A massless particle in the Pöschl–Teller well in two dimensions: local-energy bounds for a nonlocal operator

In the continuum in two dimensions (ħ = c = 1), H = |p| + V(r), where |p| = √(−∇²) and V = −42 sech²(r). Bound the lowest level E for m = 0, |m| = 1 and |m| = 3. Gaps are relative to the binding energy.

Bounds are rounded outwards (lower ones down, upper ones up). Gaps come from the printed numbers.

Dividing out r^|m| turns each sector into the radial problem in D = 2 + 2|m| dimensions. The kernel of |p| is negative off the diagonal, so Barta's inequality survives: E ≥ inf L, with L = V + (|p|ψ)/ψ, for any positive ψ. Take ψ = z^h Q(z), with z = a²/(a² + r²), h = (D + 1)/2 and a polynomial Q. Since z^h is the Poisson kernel, |p| acts on it by a derivative in a, and further derivatives give |p|z^(h+j) = z^h Tⱼ(z)/a, with T₀ = 2hz − 1 and Tⱼ₊₁ = Tⱼ + [Tⱼ/2 − (1 − z)(hTⱼ + zTⱼ′)]/(h + j). For each number of terms, a is chosen anew and linear programs choose Q, which is rounded to integers, and interval arithmetic proves each infimum. The tables show L at a few radii, the Ritz upper bound from the same functions, and the gap between the two bounds.

For m = 0, D = 2, and the recursion starts with T₀ = −1 + 3z, T₁ = −1/3 − 2z + 5z², T₂ = −1/5 − 3z/5 − 3z² + 7z³ and T₃ = −1/7 − 12z/35 − 6z²/7 − 4z³ + 9z⁴.
- a = 0.3 and Q = 1 give L = V + (−10 + 30z)/3 ≥ −36.92, tightest at r ≈ 0.25. This ψ has ⟨|p|⟩ = 10/3 and ⟨V⟩ ≈ −39.0314.
- a = 0.25 and Q = 25 − 12z give L = V + (−84 + 396z − 240z²)/Q ≥ −36.65, tightest at r ≈ 0.26.
- a = 0.6 and Q = 6 − 29z + 47z² give L = V + (−86 + 717z − 4290z² + 4935z³)/(9Q) ≥ −36.15, tightest at r ≈ 0.21 and 0.61.
- a = 0.5 and Q = 8 − 61z + 215z² − 91z³ give L = V + (−530 + 1446z − 26160z² + 56070z³ − 24570z⁴)/(15Q) ≥ −36.127, tightest at r ≈ 0 and 0.28.
- a = 0.8 and Q = 5 + 191z − 1591z² + 5707z³ − 8869z⁴ + 6188z⁵ give L ≥ −36.1077, tightest at r ≈ 0.18.
terms | L(0.04) | L(0.12) | L(0.2) | L(0.5) | L(1.2) | lower | upper | gap | lower bound's time
1 | −35.44 | −36.11 | −36.77 | −33.72 | −15.56 | −36.92 | −35.698 | 3.4% | 6 ms
2 | −36.37 | −36.20 | −36.51 | −33.67 | −15.58 | −36.65 | −35.831 | 2.3% | 0.1 s
3 | −36.097 | −36.125 | −36.147 | −36.047 | −16.80 | −36.15 | −36.0981 | 0.14% | 0.1 s
4 | −36.123 | −36.109 | −36.113 | −35.962 | −26.96 | −36.127 | −36.1056 | 0.059% | 0.2 s
6 | −36.1058 | −36.1071 | −36.1076 | −36.1064 | −35.238 | −36.1077 | −36.10623 | 0.0041% | 0.2 s
With up to eight terms Ritz reaches −36.10624, which leaves a gap of 0.0040% of the binding energy, itself about 36.1.

For |m| = 1, D = 4, and the recursion starts with T₀ = −1 + 5z, T₁ = −1/5 − 2z + 7z², T₂ = −3/35 − 3z/7 − 3z² + 9z³ and T₃ = −1/21 − 4z/21 − 2z²/3 − 4z³ + 11z⁴.
- a = 0.4 and Q = 1 give L = V + (−5 + 25z)/2 ≥ −33, tightest at r ≈ 0.26. This ψ has ⟨|p|⟩ = 5 and ⟨V⟩ ≈ −36.590.
- a = 0.5 and Q = 1 + 39z give L = V + (−88 − 730z + 2730z²)/(5Q) ≥ −32.81, tightest at r ≈ 0.23.
- a = 0.6 and Q = 7 − 39z + 67z² give L = V + (−173 + 2950z − 16590z² + 21105z³)/(21Q) ≥ −32.382, tightest at r ≈ 0.30.
- a = 0.6 and Q = 11 − 55z + 89z² − 21z³ give L = V + (−232 + 4580z − 22330z² + 30975z³ − 8085z⁴)/(21Q) ≥ −32.355, tightest at r ≈ 0.26.
- a = 0.8 and Q = 87 − 466z + 81z² + 4454z³ − 10495z⁴ + 8511z⁵ give L ≥ −32.3079, tightest at r ≈ 0.25.
terms | L(0.05) | L(0.15) | L(0.3) | L(0.6) | L(1.5) | lower | upper | gap | lower bound's time
1 | −32.09 | −32.61 | −32.94 | −28.54 | −9.26 | −33 | −31.590 | 4.4% | 7 ms
2 | −32.48 | −32.69 | −32.70 | −29.05 | −13.05 | −32.81 | −32.255 | 1.7% | 0.1 s
3 | −32.099 | −32.229 | −32.381 | −32.210 | −8.02 | −32.382 | −32.2986 | 0.26% | 0.1 s
4 | −32.270 | −32.320 | −32.349 | −32.293 | −7.09 | −32.355 | −32.3021 | 0.16% | 0.2 s
6 | −32.2956 | −32.3034 | −32.3069 | −32.2899 | −12.94 | −32.3079 | −32.30445 | 0.011% | 0.3 s
With up to eight terms Ritz reaches −32.30445, which leaves a gap of 0.011% of the binding energy, itself about 32.3.

For |m| = 3, D = 8, and the recursion starts with T₀ = −1 + 9z, T₁ = −1/9 − 2z + 11z², T₂ = −1/33 − 3z/11 − 3z² + 13z³ and T₃ = −5/429 − 12z/143 − 6z²/13 − 4z³ + 15z⁴.
- a = 0.4 and Q = 1 give L = V + (−5 + 45z)/2 ≥ −27.19, tightest at r ≈ 0.41. This ψ has ⟨|p|⟩ = 10 and ⟨V⟩ ≈ −36.2446.
- a = 0.5 and Q = 1 + 56z give L = V + (−130 − 1854z + 11088z²)/(9Q) ≥ −26.9, tightest at r ≈ 0.39.
- a = 0.6 and Q = 1 − 8z + 20z² give L = V + (−355 + 9675z − 73260z² + 128700z³)/(297Q) ≥ −26.65, tightest at r ≈ 0.41.
- a = 0.6 and Q = 30 − 183z + 362z² − 156z³ give L = V + (−1035 + 30270z − 166485z² + 293150z³ − 128700z⁴)/(33Q) ≥ −26.462, tightest at r ≈ 0.37 and 0.64.
terms | L(0.08) | L(0.2) | L(0.4) | L(1) | L(2) | lower | upper | gap | lower bound's time
1 | −22.60 | −24.86 | −27.19 | −17.04 | −4.60 | −27.19 | −26.244 | 3.6% | 6 ms
2 | −24.54 | −25.68 | −26.89 | −18.16 | −8.16 | −26.9 | −26.393 | 1.9% | 90 ms
3 | −25.37 | −25.94 | −26.64 | −24.05 | −2.85 | −26.65 | −26.426 | 0.85% | 0.1 s
4 | −26.432 | −26.414 | −26.459 | −16.76 | −2.11 | −26.462 | −26.4304 | 0.12% | 0.2 s
With up to eight terms Ritz reaches −26.4334, which leaves a gap of 0.11% of the binding energy, itself about 26.4.

The step from m = 0 to |m| = 1 is between 3.7983 and 3.8033.